Raising a lower bound a few operators at a time: five empty orbitals and one lone pair of NaBe⁺ at 4.05 Å, with one electron added

NaBe⁺, with its nuclei 4.05 Å apart along z. We keep 2 electrons in 6 localized RHF/cc-pVTZ orbitals, and freeze the other 12. Filled in the mean field: 1 = s(Be). Empty: 2 = s(Na), 3 = pz(Na), 4 = px(Be), 5 = py(Be), 6 = pz(Be).

Let a_p and b_p remove an up and a down electron from orbital p, and E_pq = a_p†a_q + b_p†b_q. Then H = Σ h_pq E_pq + ½ Σ (pq|rs) (E_pq E_rs − δ_qr E_ps) is defined by these rounded integrals, with h_pq = h_qp and (pq|rs) = (qp|rs) = (rs|pq). Any others are set to zero. That can drop small repulsion integrals, apart from their mean field, which we add to h. With that and the rounding, this H is only a model of the active space. Energies are in millihartree.
h11 = −786, h22 = −405, h33 = −365, h44 = −638, h55 = −638, h66 = −641, h12 = 24, h13 = 39, h16 = 17, h23 = −69, h26 = 10, h36 = 33
(11|11) = 340, (11|22) = 124, (11|33) = 155, (11|44) = 337, (11|55) = 337, (11|66) = 340, (22|22) = 219, (22|33) = 179, (22|44) = 115, (22|55) = 115, (22|66) = 116, (33|33) = 173, (33|44) = 145, (33|55) = 145, (33|66) = 146, (44|44) = 367, (44|55) = 328, (44|66) = 331, (55|55) = 367, (55|66) = 331, (66|66) = 377
(12|12) = 5, (13|13) = 14, (14|14) = 70, (15|15) = 70, (16|16) = 73, (23|23) = 34, (24|24) = 2, (25|25) = 2, (34|34) = 5, (35|35) = 5, (36|36) = 4, (45|45) = 20, (46|46) = 20, (56|56) = 20
(11|12) = −24, (11|13) = −39, (11|16) = −17, (11|23) = 38, (11|26) = 8, (11|36) = 4, (22|12) = 10, (22|13) = 9, (22|16) = −19, (22|23) = −5, (33|12) = 5, (33|13) = 5, (33|16) = −24, (33|23) = 10, (44|12) = −26, (44|13) = −42, (44|23) = 35, (44|26) = 6, (44|36) = 2, (55|12) = −26, (55|13) = −42, (55|23) = 35, (55|26) = 6, (55|36) = 2, (66|12) = −25, (66|13) = −41, (66|16) = 10, (66|23) = 36, (66|26) = 6, (66|36) = 2
(12|13) = 8, (12|36) = −2, (13|16) = −3, (13|23) = 2, (13|26) = −2, (13|36) = −4, (14|24) = −10, (14|34) = −15, (14|46) = 4, (15|25) = −10, (15|35) = −15, (15|56) = 4, (16|23) = −9, (16|26) = −7, (16|36) = −10, (23|36) = −2, (24|34) = 2, (25|35) = 2, (26|36) = 2

Here we add one electron, and keep the same orbitals and geometry.

E₀ is the lowest energy of this finite-basis H for N↑ = 2 up and N↓ = 1 down electrons. Write u_p = a_p†a_p and d_p = b_p†b_p for the occupations. ⟨H⟩ is linear in the moments, the expectation values of normal-ordered products, which make up the reduced density matrices (RDMs). As H is real, we can take the state to be real, so that a product and its adjoint have the same moment. Minimizing ⟨H⟩ over all values of the moments that meet a chosen set of necessary conditions is a semidefinite program, and gives a lower bound (the variational 2-RDM method, or bootstrap).

The N-representability conditions that we impose are:
- Sum rules: ⟨(N↑ − 2)X⟩ = ⟨(N↓ − 1)X⟩ = 0, where X is 1, a_p†a_q or b_p†b_q.
- Box bounds: a product of occupations has a moment between 0 and 1, and any other moment is within ±0.5.
- ⟨A†A⟩ ≥ 0 for each single operator A that is a product of one or two creators or annihilators.
- The square O†O has ⟨O†O⟩ ≥ 0 for every real combination O of the operators in a chosen basis, so that their moment matrix ⟨A†B⟩ is positive semidefinite. It has a block for each way of changing N↑ and N↓: a†a (with b†b and 1), a†b, b†a, aa, ba, bb, a†a†, a†b†, b†b†, a, b, a† and b†. Complete blocks give the P (pair), Q (hole pair) and G (particle–hole) conditions.

This H is small enough to diagonalize, so we do that first. To make a trial state, we take the main kets of the exact lowest state, and optimize and round their amplitudes. This trial state, which we don't normalize, gives an upper bound. In its kets, pq creates the singlet pair a_p†b_q† + a_q†b_p†, pp creates a_p†b_p†, and a lone p creates a_p†.
ψ = 200|11 2⟩ − 46|11 6⟩ − 38|66 2⟩ − 37|44 2⟩ − 37|55 2⟩ + 27|11 3⟩ + 17|16 2⟩ − 11|13 2⟩ + 11|22 1⟩ − 9|44 1⟩ − 9|55 1⟩ + 7|44 6⟩ + 7|55 6⟩ − 6|12 6⟩ − 6|66 1⟩ − 5|44 3⟩ − 5|55 3⟩ − 4|13 6⟩ + 4|16 3⟩ + 3|36 2⟩ − 3|66 3⟩
Its energy is U ≈ −1446.797, and its correlation energy, counted from the determinant of its most occupied natural orbitals, is 43. The orbitals hold 1.79, 0.93, 0.02, 0.06, 0.06 and 0.13 electrons, each rounded separately. By the gap we mean U minus the lower bound, and by a gain or loss a rise or fall of the lower bound. We also solve with complete blocks beforehand, and use that bound and E₀ to judge our progress and decide when to stop.

We start from an empty basis, and add 59 operators by a quick search that, after each solve, takes the candidate with the highest estimated gain per operator. That gives this basis:
Block a†a: u1, u2, a2†a3, a6†a1, a6†a3, b1†b3, b1†b6, b2†b3, d4, d5
Block a†b: a1†b1, a1†b2, a1†b3, a1†b6, a2†b1, a2†b2, a2†b3, a2†b6, a3†b1, a3†b2, a3†b3, a3†b6, a4†b4, a5†b5, a6†b1, a6†b2, a6†b3, a6†b6
Block b†a: b1†a3, b2†a3, b3†a2, b3†a3, b3†a6, b6†a3
Block aa: a3a1, a4a1, a6a2, a6a4
Block ba: b1a1, b2a1, b3a1, b6a1, b1a2, b2a2, b3a2, b1a3, b2a3, b3a3, b4a4, b5a5, b1a6, b6a6
Block bb: b2b1, b3b2, b6b3
Block a†a†: a1†a2†, a1†a3†, a2†a3†, a3†a6†
The bound is then −1503.0.

At each step we look for single operators or small groups that would rule out the current minimizer, and shortlist them, mainly by cheap estimates that use ψ. We try each candidate by solving again, and keep the one that raises the bound most per operator. Those that we show or work through are picked afterwards: the winner, and a sample that favours large gains and violations. Choices are made before rounding, and ties or very near ties are broken arbitrarily. Gains, losses and computed bounds follow from the rounded gaps, so a very small gain or loss shows as zero. Moments, matrix entries, weights and other diagnostics are each rounded from unrounded values, so they can disagree in the last digits, or show as zero when small. Numbers are computed in floating point unless they are called proved. Proved bounds are rounded outwards, and the windows between them come from the printed numbers, as do percentages. By the minimizer we mean the optimal moments, taken near their analytic centre if they aren't unique.

The dual solution is a certificate: it writes ⟨H⟩ as the bound plus nonnegative terms, such as weighted squares. A term's slack is its value in ψ, so the slacks add up to the gap and show where the bound, or ψ, falls short. In a tight certificate, an operator's square can therefore have a large weight only if the operator nearly annihilates ψ. A certificate's split into squares isn't unique, so squares that we quote in different places can come from different splits.

Step 1. The gap is 56.2. We try 29 candidates, and show 9.
Terms with most slack, taking at most one from each block: the square of a4†b4 + a5†b5 + 0.8 a3†b1 − 0.76 a1†b1 + … with weight 14 has 7; the square of d4 + d5 + 0.96 b1†b3 + 0.92 u2 + … with weight 12 has 7; 11(0.5 + ⟨u5a1†a6⟩) has 6.
(a) The minimizer has ⟨u3a1†a6⟩ = 0.48 (0.00 in ψ; coefficient −40 in ⟨H⟩, counting every term with this moment), ⟨u2a1†a3⟩ = −0.5 (−0.04 in ψ; coefficient 18 in ⟨H⟩), ⟨u2a3†a6⟩ = −0.30 (−0.01 in ψ; coefficient 0 in ⟨H⟩), ⟨u2⟩ = 0.70, ⟨u3⟩ = 0.19, ⟨u1u3⟩ = 0.14 and ⟨u3u6⟩ = 0.02. For O = a1†a3 + 0.8 a6†a3 + 0.6 u2,
⟨O†O⟩ = [⟨u3⟩ − ⟨u1u3⟩] + 0.64[⟨u3⟩ − ⟨u3u6⟩] + 0.36⟨u2⟩ − 1.6⟨u3a1†a6⟩ + 1.2⟨u2a1†a3⟩ + 0.96⟨u2a3†a6⟩ = 0.05 + 0.11 + 0.25 − 0.77 − 0.60 − 0.29 = −1.25, against 0.29 in ψ.
Adding a1†a3 would constrain ⟨u2a1†a3⟩, whose box-bound term has slack 2. It gains 7.8.
(b) The minimizer has ⟨u6a1†a2⟩ = 0.5 (0.03 in ψ; coefficient −36 in ⟨H⟩), ⟨u1u6⟩ = 0 and ⟨u2u6⟩ = 0.12. For O = a6a1 − 0.9 a6a2,
⟨O†O⟩ = ⟨u1u6⟩ + 0.81⟨u2u6⟩ − 1.8⟨u6a1†a2⟩ = 0.00 + 0.10 − 0.90 = −0.80, against 0.030 in ψ.
Adding a6a1 would constrain ⟨u6a1†a2⟩, whose box-bound term has slack 2. It gains 2.7.
(c) The minimizer has ⟨d2b3†b6⟩ = 0.5 (0.00 in ψ; coefficient 0 in ⟨H⟩), ⟨d2d3⟩ = 0 and ⟨d2d6⟩ = 0. For O = b3b2 − b6b2,
⟨O†O⟩ = ⟨d2d3⟩ + ⟨d2d6⟩ − 2⟨d2b3†b6⟩ = 0.00 + 0.00 − 1.00 = −1.00, against 0 in ψ.
Adding b6b2 would constrain ⟨d2b3†b6⟩, whose box-bound term has slack 2. It gains 6.6.
Gains from other candidates: a1†a6 → 5.7; a3†a1 → 2.7; u3 → 7.5; b6†a6 → 4.8; a3a2 → 3.0; b3b1 → 6.2.
We keep a1†a3, which moves an electron from pz(Na) to s(Be). Since a1†a3 takes an electron from the nearly empty pz(Na), it nearly annihilates ψ, and its square averages to only 0.0052 there. The new certificate has a1†a3 in the square of a1†a3 − 0.69 b1†b6 + 0.57 u2 + 0.36 a6†a3 + …, with weight 18, and its cross terms with a1†a3 supply −13 of the coefficient −40 of ⟨u3a1†a6⟩ in ⟨H⟩.

Step 2. The gap is 48.4. We try 29 candidates, and show 13.
(a) The minimizer has ⟨d4b3†b6⟩ = −0.23 (0.00 in ψ; coefficient 4 in ⟨H⟩), ⟨d5b3†b6⟩ = −0.23 (0.00 in ψ; coefficient 4 in ⟨H⟩), ⟨d4⟩ = 0.09, ⟨d5⟩ = 0.09, ⟨d6⟩ = 0.13, ⟨d3d6⟩ = 0 and ⟨d4d5⟩ = 0. For O = b3†b6 + 0.8 d4 + 0.8 d5,
⟨O†O⟩ = [⟨d6⟩ − ⟨d3d6⟩] + 0.64⟨d4⟩ + 0.64⟨d5⟩ + 1.6⟨d4b3†b6⟩ + 1.6⟨d5b3†b6⟩ + 1.28⟨d4d5⟩ = 0.13 + 0.06 + 0.06 − 0.37 − 0.37 + 0.00 = −0.49, against 0.077 in ψ.
Adding b3†b6 gains 1.8.
(b) The minimizer has ⟨d1b2†b3⟩ = 0.5 (0.00 in ψ; coefficient 60 in ⟨H⟩), ⟨d2⟩ = 0.05, ⟨d3⟩ = 0.04, ⟨d1d2⟩ = 0, ⟨d1d3⟩ = 0 and ⟨b2†b3⟩ = 0.04. For O = b1†b2 + b1†b3,
⟨O†O⟩ = [⟨d2⟩ − ⟨d1d2⟩] + [⟨d3⟩ − ⟨d1d3⟩] + 2[⟨b2†b3⟩ − ⟨d1b2†b3⟩] = 0.05 + 0.04 − 0.92 = −0.83, against 0.012 in ψ.
Adding b1†b2 gains 7.9.
(c) For O = b2b1 − b3b1,
⟨O†O⟩ = ⟨d1d2⟩ + ⟨d1d3⟩ − 2⟨d1b2†b3⟩ = 0.00 + 0.00 − 1.00 = −1.00, against 0 in ψ.
Adding b3b1 gains 6.1.
Gains from other candidates: a1†a6 → 6.4; u3 → 6.2; d1 → 7.4; b1†b2, b6†b2 and b6†b3 → 11.3; d3 → 1.1; a2a1 → 2.6; a6a1 → 3.8; b6a3 → 7.1; b6b2 → 6.4; a1†a6† → 1.6.
We keep b1†b2, which moves an electron from s(Na) to s(Be). The new certificate has b1†b2 in the square of u2 − 0.93 u1 + 0.7 b1†b3 + 0.58 b1†b2 − 0.35 b1†b6 + …, with weight 10, and its cross terms with b1†b2 supply 4.0 of the coefficient 16 of ⟨d1b2†b6⟩ in ⟨H⟩.

Step 3. The gap is 40.5. We try 30 candidates, and show 11.
Terms with most slack: the square of a4†b4 + a5†b5 + 0.9 a3†b1 − 0.81 a1†b1 + … with weight 13 has 8; the square of u2 + 0.86 b1†b3 − 0.73 u1 + 0.58 a1†a3 + … with weight 19 has 5.
(a) The minimizer has ⟨a3†b6†b1a6⟩ = 0.19 (0.00 in ψ; coefficient −20 in ⟨H⟩), ⟨u3b1†b6⟩ = 0.16 (0.00 in ψ; coefficient −48 in ⟨H⟩), ⟨u3d1⟩ = 0.11, ⟨u3d6⟩ = 0.03, ⟨u6d1⟩ = 0.14 and ⟨d1a3†a6⟩ = −0.03. For O = b6a3 − 0.6 b1a3 − 0.6 b1a6,
⟨O†O⟩ = ⟨u3d6⟩ + 0.36⟨u3d1⟩ + 0.36⟨u6d1⟩ − 1.2⟨u3b1†b6⟩ − 1.2⟨a3†b6†b1a6⟩ + 0.72⟨d1a3†a6⟩ = 0.03 + 0.04 + 0.05 − 0.19 − 0.23 − 0.02 = −0.32, against 0.007 in ψ.
Adding b6a3 gains 6.9.
(b) The minimizer has ⟨d3b1†b6⟩ = 0.5 (0.00 in ψ; coefficient −40 in ⟨H⟩), ⟨d3⟩ = 0.06, ⟨d1d3⟩ = 0 and ⟨d3d6⟩ = 0. For O = b1†b3 + b6†b3,
⟨O†O⟩ = [⟨d3⟩ − ⟨d1d3⟩] + [⟨d3⟩ − ⟨d3d6⟩] − 2⟨d3b1†b6⟩ = 0.06 + 0.06 − 1.00 = −0.88, against 0.006 in ψ.
Adding b6†b3 gains 2.7.
(c) The minimizer has ⟨a3†a6⟩ = −0.18 (−0.03 in ψ; coefficient 66 in ⟨H⟩), ⟨u3⟩ = 0.24, ⟨u6⟩ = 0.16, ⟨u6d6⟩ = 0.02 and ⟨d6a3†a6⟩ = −0.02. For O = b1†a3 + b6†a6 + 0.8 b6†a3,
⟨O†O⟩ = [⟨u3⟩ − ⟨u3d1⟩] + [⟨u6⟩ − ⟨u6d6⟩] + 0.64[⟨u3⟩ − ⟨u3d6⟩] − 2⟨a3†b6†b1a6⟩ − 1.6⟨u3b1†b6⟩ + 1.6[⟨a3†a6⟩ − ⟨d6a3†a6⟩] = 0.13 + 0.14 + 0.13 − 0.38 − 0.26 − 0.26 = −0.50, against 0.025 in ψ.
Adding b6†a6 gains 5.9.
Gains from other candidates: a1†a6 → 6.7; a1†a6 and u5 → 6.8; u3 → 6.1; a6†a2 → 4.2; d2, b3†b6 and b6†b3 → 5.2; a6a1 → 4.0; b6b2 → 2.8; a2†a6† → 4.2.
We keep b6a3, which takes a pair from pz(Na) and pz(Be). Since b6a3 takes an electron from the nearly empty pz(Na), it nearly annihilates ψ, and its square averages to only 0.0007 there. The new certificate has b6a3 in the square of b6a3 − 0.86 b6a1 + 0.53 b3a3 − 0.44 b1a3 + …, with weight 36, and its cross terms with b6a3 supply −31 of the coefficient −48 of ⟨u3b1†b6⟩ in ⟨H⟩.

Step 4. The gap is 33.6. We try 29 candidates, and show 10.
(a) The minimizer has ⟨u1a2†a6⟩ = −0.5 (−0.18 in ψ; coefficient 16 in ⟨H⟩), ⟨u1⟩ = 0.83, ⟨u6⟩ = 0.16 and ⟨u2u6⟩ = 0.13. For O = a2†a6 + 0.5 u1,
⟨O†O⟩ = [⟨u6⟩ − ⟨u2u6⟩] + 0.25⟨u1⟩ + ⟨u1a2†a6⟩ = 0.03 + 0.21 − 0.50 = −0.26, against 0.088 in ψ.
Adding a2†a6 gains 5.5.
(b) The minimizer has ⟨u6a2†a3⟩ = −0.5 (0.01 in ψ; coefficient 68 in ⟨H⟩), ⟨u6a1†a2⟩ = 0.5 (0.03 in ψ; coefficient −36 in ⟨H⟩), ⟨u1u6⟩ = 0.03, ⟨u3u6⟩ = 0 and ⟨u6a1†a3⟩ = 0.13. For O = a6a2 + 0.9 a6a3 − 0.8 a6a1,
⟨O†O⟩ = ⟨u2u6⟩ + 0.81⟨u3u6⟩ + 0.64⟨u1u6⟩ + 1.8⟨u6a2†a3⟩ − 1.6⟨u6a1†a2⟩ − 1.44⟨u6a1†a3⟩ = 0.13 + 0.00 + 0.02 − 0.90 − 0.80 − 0.19 = −1.74, against 0.03 in ψ.
Adding a6a1 and a6a3 gains 4.2, and separately they gain 2.7 and 1.2.
(c) The minimizer has ⟨d2b3†b6⟩ = 0.5 (0.00 in ψ; coefficient 0 in ⟨H⟩), ⟨d2d3⟩ = 0 and ⟨d2d6⟩ = 0. For O = b3b2 − b6b2,
⟨O†O⟩ = ⟨d2d3⟩ + ⟨d2d6⟩ − 2⟨d2b3†b6⟩ = 0.00 + 0.00 − 1.00 = −1.00, against 0 in ψ.
Adding b6b2 gains 3.0.
Gains from other candidates: a1†a6 → 4.1; u3 → 3.2; b6†b3 → 2.8; a6a1 → 2.7; b6a5 and b5a6 → 2.2; a1†a6† → 1.0; a2†a6† → 2.5.
We keep a2†a6, which moves an electron from pz(Be) to s(Na). To see why a2†a6 and u2 go together, note that a2†a6|11 6⟩ = u2|11 2⟩. These kets have amplitudes −46 and 200 in ψ, so they cancel in a2†a6 + 0.23 u2. Its square averages to 0.0092 in ψ, against 0.049 for a2†a6 alone. The new certificate has a2†a6 in the square of a2†a6 + 0.64 a6†a3 + 0.62 b1†b3 + 0.27 u2 + 0.13 u1 + …, with weight 15, and its cross terms with a2†a6 supply 4.0 of the coefficient 16 of ⟨u1a2†a6⟩ in ⟨H⟩.

Step 5. The gap is 28.07. We try 30 candidates, and show 9.
Slack in each block or other part of the certificate, leaving out any that rounds to zero: box bounds 6.1, single operators 3.7, a†a 6.4, a†b 5.2, b†a 1.0, aa 0.3, ba 3.0, a†a† 2.4.
Terms with most slack: the square of u2 + 0.83 a1†a3 − 0.76 b1†b6 − 0.71 u1 + … with weight 26 has 5; the square of a4†b4 + a5†b5 − 0.75 a6†b6 + 0.53 a1†b6 + … with weight 27 has 3.7.
(a) The minimizer has ⟨u6a1†a2⟩ = 0.5 (0.03 in ψ; coefficient −36 in ⟨H⟩), ⟨u6⟩ = 0.19, ⟨u1u6⟩ = 0.09 and ⟨u2u6⟩ = 0.10. For O = a1†a6 + a2†a6,
⟨O†O⟩ = [⟨u6⟩ − ⟨u1u6⟩] + [⟨u6⟩ − ⟨u2u6⟩] − 2⟨u6a1†a2⟩ = 0.10 + 0.09 − 1.00 = −0.81, against 0.040 in ψ.
Adding a1†a6 gains 5.54.
(b) The minimizer has ⟨u1⟩ = 0.81, ⟨u2⟩ = 0.67 and ⟨u1u2⟩ = 0.56. For O = u6 − 0.8 a1†a2 − 0.6 a2†a1,
⟨O†O⟩ = ⟨u6⟩ + 0.64[⟨u2⟩ − ⟨u1u2⟩] + 0.36[⟨u1⟩ − ⟨u1u2⟩] − 2.8⟨u6a1†a2⟩ = 0.19 + 0.07 + 0.09 − 1.40 = −1.05, against 0.10 in ψ.
Adding a1†a2, a2†a1 and u6 gains 6.08, and separately they gain 0.27, 0.62 and 3.00.
(c) The minimizer has ⟨d3b1†b6⟩ = 0.5 (0.00 in ψ; coefficient −40 in ⟨H⟩), ⟨d3⟩ = 0.05, ⟨d1d3⟩ = 0 and ⟨d3d6⟩ = 0. For O = b1†b3 + b6†b3,
⟨O†O⟩ = [⟨d3⟩ − ⟨d1d3⟩] + [⟨d3⟩ − ⟨d3d6⟩] − 2⟨d3b1†b6⟩ = 0.05 + 0.05 − 1.00 = −0.90, against 0.006 in ψ.
Adding b6†b3 gains 2.95.
Gains from other candidates: a6a1 → 2.19; a3a2 → 2.28; a6a3 → 1.56; b5a1 and b1a5 → 1.90; b6b2 → 2.91; a2†a6† → 2.07.
We keep a1†a6, which moves an electron from pz(Be) to s(Be). The new certificate has a1†a6 in the square of b1†b3 − 0.96 a1†a6 − 0.55 b1†b6 + 0.51 u2 + …, with weight 17, and its cross terms with a1†a6 supply −17 of the coefficient −38 of ⟨u2a1†a6⟩ in ⟨H⟩.

Step 6. The gap is 22.53. We try 30 candidates, and show 11.
(a) The minimizer has ⟨a3†a6⟩ = −0.194 (−0.03 in ψ; coefficient 66 in ⟨H⟩), ⟨u3⟩ = 0.216, ⟨u6⟩ = 0.171, ⟨u3d6⟩ = 0.033, ⟨u6d6⟩ = 0.033 and ⟨d6a3†a6⟩ = −0.002. For O = b6†a6 + 0.9 b6†a3,
⟨O†O⟩ = [⟨u6⟩ − ⟨u6d6⟩] + 0.81[⟨u3⟩ − ⟨u3d6⟩] + 1.8[⟨a3†a6⟩ − ⟨d6a3†a6⟩] = 0.138 + 0.148 − 0.346 = −0.060, against 0.017 in ψ.
Adding b6†a6 gains 1.74.
(b) The minimizer has ⟨u3a1†a6⟩ = 0.11 (0.00 in ψ; coefficient −40 in ⟨H⟩), ⟨u6a1†a2⟩ = 0.093 (0.03 in ψ; coefficient −36 in ⟨H⟩), ⟨u3a2†a6⟩ = 0.08 (0.00 in ψ; coefficient 4 in ⟨H⟩), ⟨u1u6⟩ = 0.09 and ⟨u2u6⟩ = 0.04. For O = a1†a6 + 0.8 a2†a6 − 0.6 u3,
⟨O†O⟩ = [⟨u6⟩ − ⟨u1u6⟩] + 0.64[⟨u6⟩ − ⟨u2u6⟩] + 0.36⟨u3⟩ − 1.6⟨u6a1†a2⟩ − 1.2⟨u3a1†a6⟩ − 0.96⟨u3a2†a6⟩ = 0.081 + 0.084 + 0.078 − 0.149 − 0.132 − 0.077 = −0.115, against 0.033 in ψ.
Adding u3 gains 4.96.
Gains from other candidates: u6 → 4.23; b2†b6 → 2.13; b6†b3 → 3.06; b1†a2 → 1.08; b1†a6, b4†a4 and b5†a5 → 4.70; b3†a1 → 0.77; a6a3 → 1.30; b6b2 → 2.96; a2†a6† → 1.09.
We keep u3, which counts the up electrons in pz(Na).

In tables, O combines the new operators, and perhaps some already in the basis, so that its square has a negative average at the minimizer.

Step 7. The gap is 17.57. We try 31 candidates, and show 8.
Slack by part: box bounds 4.3, single operators 0.4, a†a 6.4, a†b 3.4, b†a 0.5, ba 1.6, a†a† 1.0.
Terms with most slack: the square of u2 + 0.86 b1†b3 + 0.68 a1†a3 − 0.65 u1 + … with weight 23 has 4.4; the square of a4†b4 + a5†b5 − 0.69 a1†b1 − 0.57 a6†b6 + … with weight 45 has 2.5; 4.0(0.5 − ⟨d2b3†b6⟩) has 2.0.
add | O | ⟨O†O⟩ | in ψ | gain
u6 | a2†a3 + 0.9 u6 | −0.64 | 0.10 | 3.01
d2, b3†b6 | d2 − b3†b6 | −0.90 | 0.040 | 3.52
b2†b6 | b2†b3 + b2†b6 | −1.0 | 0.03 | 2.03
b3†b6 | b3†b6 + d4 | −0.37 | 0.068 | 2.04
b6†b3 | b1†b3 + b6†b3 | −1.0 | 0.01 | 3.08
a6a3 | a6a2 + a6a3 | −0.92 | 0.054 | 0.97
b6b2 | b3b2 − b6b2 | −1.0 | 0 | 2.91
a2†a6† | a2†a6† + 0.6 a3†a6† | −0.41 | 0.20 | 0.97
We keep b6†b3, which moves an electron from pz(Na) to pz(Be).

Step 8. The gap is 14.49. We try 30 candidates, and show 9.
(a) The minimizer has ⟨u6a2†a3⟩ = −0.5 (0.01 in ψ; coefficient 68 in ⟨H⟩), ⟨u2u6⟩ = 0.04 and ⟨u3u6⟩ = 0.05. For O = a6a2 + a6a3,
⟨O†O⟩ = ⟨u2u6⟩ + ⟨u3u6⟩ + 2⟨u6a2†a3⟩ = 0.04 + 0.05 − 1.00 = −0.91, against 0.054 in ψ.
Adding a6a3 gains 0.96.
(b) The minimizer has ⟨u3⟩ = 0.12, ⟨u6⟩ = 0.17 and ⟨u2u3⟩ = 0. For O = a2†a3 + 0.9 u6,
⟨O†O⟩ = [⟨u3⟩ − ⟨u2u3⟩] + 0.81⟨u6⟩ + 1.8⟨u6a2†a3⟩ = 0.12 + 0.14 − 0.90 = −0.64, against 0.10 in ψ.
Adding u6 gains 3.12.
(c) The minimizer has ⟨a3†a6⟩ = −0.153 (−0.03 in ψ; coefficient 66 in ⟨H⟩), ⟨u3⟩ = 0.122, ⟨u6⟩ = 0.174, ⟨u3d6⟩ = 0.018, ⟨u6d6⟩ = 0.033 and ⟨d6a3†a6⟩ = −0.003. For O = b6†a3 + 0.9 b6†a6,
⟨O†O⟩ = [⟨u3⟩ − ⟨u3d6⟩] + 0.81[⟨u6⟩ − ⟨u6d6⟩] + 1.8[⟨a3†a6⟩ − ⟨d6a3†a6⟩] = 0.104 + 0.114 − 0.270 = −0.052, against 0.010 in ψ.
Adding b6†a6 gains 0.62.
Gains from other candidates: u5 → 0.03; a6†a2 → 1.57; b6†b1 → 0.82; b1†a6 and b5†a5 → 1.94; a6a1 → 0.91; a2†a6† → 0.95.
We keep u6, which counts the up electrons in pz(Be). The new certificate has u6 in the square of a6†a3 + 0.85 a2†a6 + 0.73 d4 + 0.62 u6 + …, with weight 25, and its cross terms with u6 supply 31 of the coefficient 66 of ⟨a3†a6⟩ in ⟨H⟩.

Step 9. The gap is 11.37. We try 29 candidates, and show 12.
Slack by part: box bounds 0.3, single operators 0.3, a†a 5.8, a†b 2.7, ba 1.5, a†a† 0.8.
(a) The minimizer has ⟨a3†b4†b1a4⟩ = 0.070 (0.00 in ψ; coefficient −30 in ⟨H⟩), ⟨u3⟩ = 0.07, ⟨u4⟩ = 0.03, ⟨u3d1⟩ = 0.05 and ⟨u4d4⟩ = 0.03. For O = b4†a4 + 0.9 b1†a3,
⟨O†O⟩ = [⟨u4⟩ − ⟨u4d4⟩] + 0.81[⟨u3⟩ − ⟨u3d1⟩] − 1.8⟨a3†b4†b1a4⟩ = 0.000 + 0.016 − 0.126 = −0.110, against 0.001 in ψ.
Adding b4†a4 gains 0.54.
(b) The minimizer has ⟨d3b1†b2⟩ = −0.011 (0.000 in ψ; coefficient 6 in ⟨H⟩), ⟨d1d3⟩ = 0 and ⟨d2d3⟩ = 0. For O = b3b1 + b3b2,
⟨O†O⟩ = ⟨d1d3⟩ + ⟨d2d3⟩ + 2⟨d3b1†b2⟩ = 0.000 + 0.000 − 0.022 = −0.022, against 0 in ψ.
Adding b3b1 gains 0.46.
(c) The minimizer has ⟨u2a1†a3⟩ = −0.0971 (−0.04 in ψ; coefficient 18 in ⟨H⟩), ⟨u2⟩ = 0.8191, ⟨u3⟩ = 0.0706, ⟨u1u3⟩ = 0.017, ⟨u2u3⟩ = 0 and ⟨a1†a3⟩ = −0.0208. For O = a1†a3 + 0.7 u2 + 0.6 u3 − 0.6,
⟨O†O⟩ = [⟨u3⟩ − ⟨u1u3⟩] + 0.49⟨u2⟩ + 0.36⟨u3⟩ + 0.36 + 1.4⟨u2a1†a3⟩ − 1.2⟨a1†a3⟩ + 0.84⟨u2u3⟩ − 0.84⟨u2⟩ − 0.72⟨u3⟩ = 0.8404 (diagonal) − 0.8499 (cross terms) = −0.0095, against 0.013 in ψ.
Adding the constant gains 2.69.
Gains from other candidates: a3†a1, u4 and u5 → 3.57; u5 → 0.00; d1 → 0.67; d6 → 0.85; b1†a6, b4†a4 and b5†a5 → 1.59; b5†a5 → 0.54; a2a1 and a6a3 → 0.76; a3a2 → 0.89; b4a3 and b1a4 → 0.67.
We keep the constant.

Step 10. The gap is 8.68. We try 30 candidates, and show 8.
Terms with most slack: the square of a4†b4 + a5†b5 − 0.91 a1†b1 − 0.53 a6†b6 + … with weight 58 has 2.0; the square of a1†a3† + 0.77 a2†a3† − 0.23 a1†a2† + 0.04 a3†a6† with weight 23 has 1.5; the square of a2†a6 + 0.81 d4 + 0.81 d5 + 0.71 u6 + … with weight 26 has 1.5.
The off-diagonal moments that lower the minimizer's energy most, relative to ψ, are ⟨a1†b6†b1a6⟩ = −0.014 (0.009 in ψ; coefficient 146 in ⟨H⟩), ⟨d1a1†a3⟩ = 0.00 (−0.04 in ψ; coefficient −78 in ⟨H⟩) and ⟨a1†b4†b1a4⟩ = −0.019 (0.000 in ψ; coefficient 140 in ⟨H⟩).
add | O | ⟨O†O⟩ | in ψ | gain
d2 | d2 − 0.9 b1†b6 − 0.2 a6†a1 | −0.039 | 0.010 | 0.77
b6†b1 | a1†a6 − 0.6 a2†a3 + 0.6 b1†b6 + 0.2 a6†a1 + 0.2 b6†b1 − 0.1 u1 | −0.011 | 0.014 | 0.92
b4†a4 | b4†a4 + 0.9 b1†a3 | −0.13 | 0.001 | 0.55
a6a1 | a3a1 + 0.5 a6a1 | −0.010 | 0.0016 | 0.08
b4a3, b1a4 | b4a3 − b1a4 | −0.17 | 0.001 | 0.81
b4a3, b1a4, b4a6 | b1a4 − 0.9 b4a3 − 0.5 b4a6 | −0.19 | <0.001 | 1.11
b2a6 | b2a6 + 0.7 b2a3 − 0.7 b6a3 + 0.1 b1a2 | −0.019 | 0.0031 | 0.47
b6b2 | b2b1 + b6b2 | −0.089 | 0 | 0.70
We keep b6†b1, which moves an electron from s(Be) to pz(Be).

Step 11. The gap is 7.76. We try 30 candidates, and show 11.
(a) The minimizer has ⟨a3†b4†b1a4⟩ = 0.08 (0.00 in ψ; coefficient −30 in ⟨H⟩), ⟨u3d4⟩ = 0 and ⟨u4d1⟩ = 0. For O = b4a3 − b1a4,
⟨O†O⟩ = ⟨u3d4⟩ + ⟨u4d1⟩ − 2⟨a3†b4†b1a4⟩ = 0.000 + 0.000 − 0.160 = −0.160, against 0.001 in ψ.
Adding b4a3 and b1a4 gains 0.81, though neither helps alone.
(b) The minimizer has ⟨a3†b5†b1a5⟩ = 0.08 (0.00 in ψ; coefficient −30 in ⟨H⟩), ⟨u3⟩ = 0.05, ⟨u5⟩ = 0.03, ⟨u3d1⟩ = 0.04 and ⟨u5d5⟩ = 0.03. For O = b5†a5 + 0.9 b1†a3,
⟨O†O⟩ = [⟨u5⟩ − ⟨u5d5⟩] + 0.81[⟨u3⟩ − ⟨u3d1⟩] − 1.8⟨a3†b5†b1a5⟩ = 0.000 + 0.008 − 0.144 = −0.136, against 0.001 in ψ.
Adding b5†a5 gains 0.66.
(c) The minimizer has ⟨a1†a2†a6a3⟩ = −0.15 (−0.03 in ψ; coefficient 14 in ⟨H⟩) and ⟨a2†a6⟩ = −0.24 (−0.19 in ψ; coefficient 20 in ⟨H⟩). For A = a2†a6, B = u2, C = d4 and D = a3†a1,
⟨A†A⟩ = ⟨u6⟩ − ⟨u2u6⟩ = 0.0964
⟨A†B⟩ = ⟨a2†a6⟩ = −0.242, ⟨B†B⟩ = ⟨u2⟩ = 0.82
⟨A†C⟩ = ⟨d4a2†a6⟩ = −0.027, ⟨B†C⟩ = ⟨u2d4⟩ = 0.026, ⟨C†C⟩ = ⟨d4⟩ = 0.05
⟨A†D⟩ = ⟨a1†a2†a6a3⟩ = −0.152, ⟨B†D⟩ = ⟨u2a1†a3⟩ = −0.056, ⟨C†D⟩ = ⟨d4a1†a3⟩ = 0.004, ⟨D†D⟩ = ⟨u1⟩ − ⟨u1u3⟩ = 0.90
So O = A + 0.3B + 0.3C + 0.2D has ⟨O†O⟩ = −0.013, against 0.039 in ψ.
Adding a3†a1 gains 1.02.
Gains from other candidates: a1†a2 → 0.92; a3†a5, a5†a1 and b1†b5 → 0.37; a3†a6 → 0.39; a6†a2 → 0.22; b2†b1 → 0.31; b4†a4 → 0.66; b6b1 → 0.07; b6b2 → 0.47.
We keep a3†a1, which moves an electron from s(Be) to pz(Na).

Steps 12 to 24, showing only what we keep:
step | gap | add | O | ⟨O†O⟩ | in ψ | gain
12 | 6.74 | b4†a4 | b4†a4 + 0.9 b1†a3 | −0.15 | 0.001 | 0.92
13 | 5.82 | a1†a2 | a1†a2 + 0.9 a1†a6 − 0.5 u1 + 0.3 u2 + 0.2 b6†b1 | −0.019 | 0.058 | 0.76
14 | 5.06 | b5†a5 | b5†a5 + 0.9 b1†a3 | −0.10 | 0.001 | 0.59
15 | 4.47 | a3a2 | a3a2 + 0.4 a6a2 | −0.014 | 0.0032 | 0.60
16 | 3.87 | d2 | b1†b6 − 0.5 d2 + 0.4 b1†b2 + 0.17 a6†a1 + 0.1 u6 − 0.04 u2 | −0.0027 | 0.0024 | 0.35
17 | 3.52 | b6a2 | b2a3 + 0.9 b5a5 + 0.7 b6a2 − 0.6 b6a3 + 0.2 b1a1 | −0.015 | 0.017 | 0.24
18 | 3.28 | b1†a1 | b1†a3 + 0.8 b4†a4 − 0.4 b1†a1 | −0.011 | 0.0017 | 0.19
19 | 3.09 | a3†a6 | (no short one found with round coefficients and a sizeable violation) | – | – | 0.16
20 | 2.927 | b2†b1 | (no short one found with round coefficients and a sizeable violation) | – | – | 0.162
21 | 2.765 | a6†a2 | (no short one found with round coefficients and a sizeable violation) | – | – | 0.145
22 | 2.620 | a3†a2 | (no short one found with round coefficients and a sizeable violation) | – | – | 0.167
23 | 2.453 | b1†a6 | b4†a4 + 0.6 b1†a6 | −0.018 | 0.012 | 0.159
24 | 2.294 | a1†b1†, a4†b4†, a5†b5†, a6†b6† | a1†b1† + 0.2 a4†b4† + 0.2 a5†b5† + 0.2 a6†b6† | −0.029 | 0.018 | 0.627

With 27 operators added, the bound is −1448.464 and the gap is 1.667. We stop here to keep the program small.

Gains from completing one block: a†a → 1.206; a†b → 0.981; b†a → 0.118; aa → 0.078; ba → 0.371; bb → 0.046; a†a† → 0.000; a†b† → 0.306; b†b† → 0.000.
Completing every block, which gives all of P, Q and G, would leave a gap of 0.225. Adding the T1 and T2 conditions as well, ⟨O†O + OO†⟩ ≥ 0 for every cubic O, would leave 0.156.

The sum-of-squares certificate for the conditions that we chose, rounded to rational numbers and verified in exact arithmetic, proves E₀ ≥ −1448.464. These are some of its main squares:
weight | operator | slack
304 | b5a5 + 0.21 b1a1 + 0.06 b4a4 + 0.06 b6a6 + … | 0.04
302 | b4a4 + 0.2 b1a1 + 0.06 b6a6 − 0.05 b3a1 + … | 0.03
103 | b6a6 + 0.25 b6a1 + 0.2 b1a1 − 0.18 b1a6 + … | 0.01
81 | u3 + 0.9 u2 + 0.73 d2 − 0.84 + … | 0.24
74 | b1†b6 + 0.82 a1†a6 − 0.33 a2†a3 + 0.27 u6 + … | 0.11
41 | a1†b1† + 0.17 a6†b6† + 0.16 a4†b4† + 0.16 a5†b5† | 0.54
Note that b5a5|55 2⟩ = b1a1|11 2⟩. These kets have amplitudes −37 and 200 in ψ, so they cancel in b5a5 + 0.18 b1a1. Its square averages to 0.0017 in ψ, against 0.031 for b5a5 alone.

With the trial state, we have proved −1448.464 ≤ E₀ ≤ −1446.797, a window of 1.667, or 3.9% of ψ's correlation energy. Our earlier diagonalization gave E₀ ≈ −1446.953, so the lower bound is off by 1.511 and the upper by 0.156.